Two coupled potential curves

(a) A particle on the line with two internal states has H = −d²/dx² + [[V₁, C], [C, V₂]] (ħ²/2m = 1), with V₁ = 4x², V₂ = x² − 2x + 1 and C = 2x. Enclose its lowest energy E₀.
(b) As in (a), with V₂ = x² − 4x + 1.

Bounds are rounded outwards (lower ones down, upper ones up). Gaps and percentages come from the rounded numbers as printed.

(a) Each channel obeys −d²/dx² ≥ W′ − W² with a W of its own. So with Uᵢ = Vᵢ + Wᵢ′ − Wᵢ², H ≥ E if U₁ > E and (U₁ − E)(U₂ − E) ≥ C² everywhere.

Take W₁ = W₂ = 4x/5 − 7/10, and E = −1/4. Then
  U₁ − E = 84x²/25 + 28x/25 + 14/25 = (84/25)(x + 1/6)² + 7/15
  U₂ − E = 9x²/25 − 22x/25 + 39/25
  (U₁ − E)(U₂ − E) − C² = 756x⁴/625 − 1596x³/625 + 286x²/625 + 784x/625 + 546/625 = (x − 3/2)²[(756/625)(x + 4/9)² + 56/375] + 43x²/75
so E₀ ≥ −1/4 = −0.25.

Take W₁ = 0 and W₂ = x − 1, and E = −1/12. Then
  U₁ − E = 4x² + 1/12
  U₂ − E = 13/12
  (U₁ − E)(U₂ − E) − C² = x²/3 + 13/144
so E₀ ≥ −1/12 > −0.09.

Upper bound. Put exp(−a(x − bᵢ)²/2) in channel i, with overlap exp(−a(b₁ − b₂)²/4). For a = 5/4, b₁ = 1 and b₂ = 5/4, the channels' energies are 5/8 + 8/5 + 4 = 249/40 and 5/8 + 2/5 + 1/16 = 87/80, and their coupling is 9e^(−5/256)/4. So E₀ ≤ 117/32 − √((411/160)² + 81e^(−5/128)/16) < 0.27.

So −0.09 ≤ E₀ ≤ 0.27, a gap of 33% of the height above the lower adiabatic curve's minimum (1.10). Numerically (uncertified) E₀ ≈ 0.254. On the same scale the lower bounds −0.25 and −0.09 miss it by 46% and 31%, and the upper by 1.5%.

(b) Take W₁ = W₂ = 4x/5 − 8/5, and E = −31/10. Then
  U₁ − E = 84x²/25 + 64x/25 + 67/50 = (84/25)(x + 8/21)² + 179/210
  U₂ − E = 9x²/25 − 36x/25 + 117/50
  (U₁ − E)(U₂ − E) − C² = 756x⁴/625 − 2448x³/625 + 823x²/1250 + 2538x/625 + 7839/2500 = (x + 1/2)²[(756/625)(x − 89/42)² + 15474/321125] + (49/18350)(x − 180/7)²
so E₀ ≥ −31/10 = −3.1.

For a = 1, b₁ = 5/3 and b₂ = 2, the channels' energies are 1/2 + 2 + 100/9 = 245/18 and 1/2 + 1/2 − 3 = −2, and their coupling is 11e^(−1/36)/3. So E₀ ≤ 209/36 − √((281/36)² + 121e^(−1/18)/9) < −2.776.

So −3.100 ≤ E₀ ≤ −2.776, a gap of 31% of the height above the lower adiabatic curve's minimum (1.03). Numerically (uncertified) E₀ ≈ −2.7879. On the same scale the lower bound misses it by 30%, and the upper by 1.2%.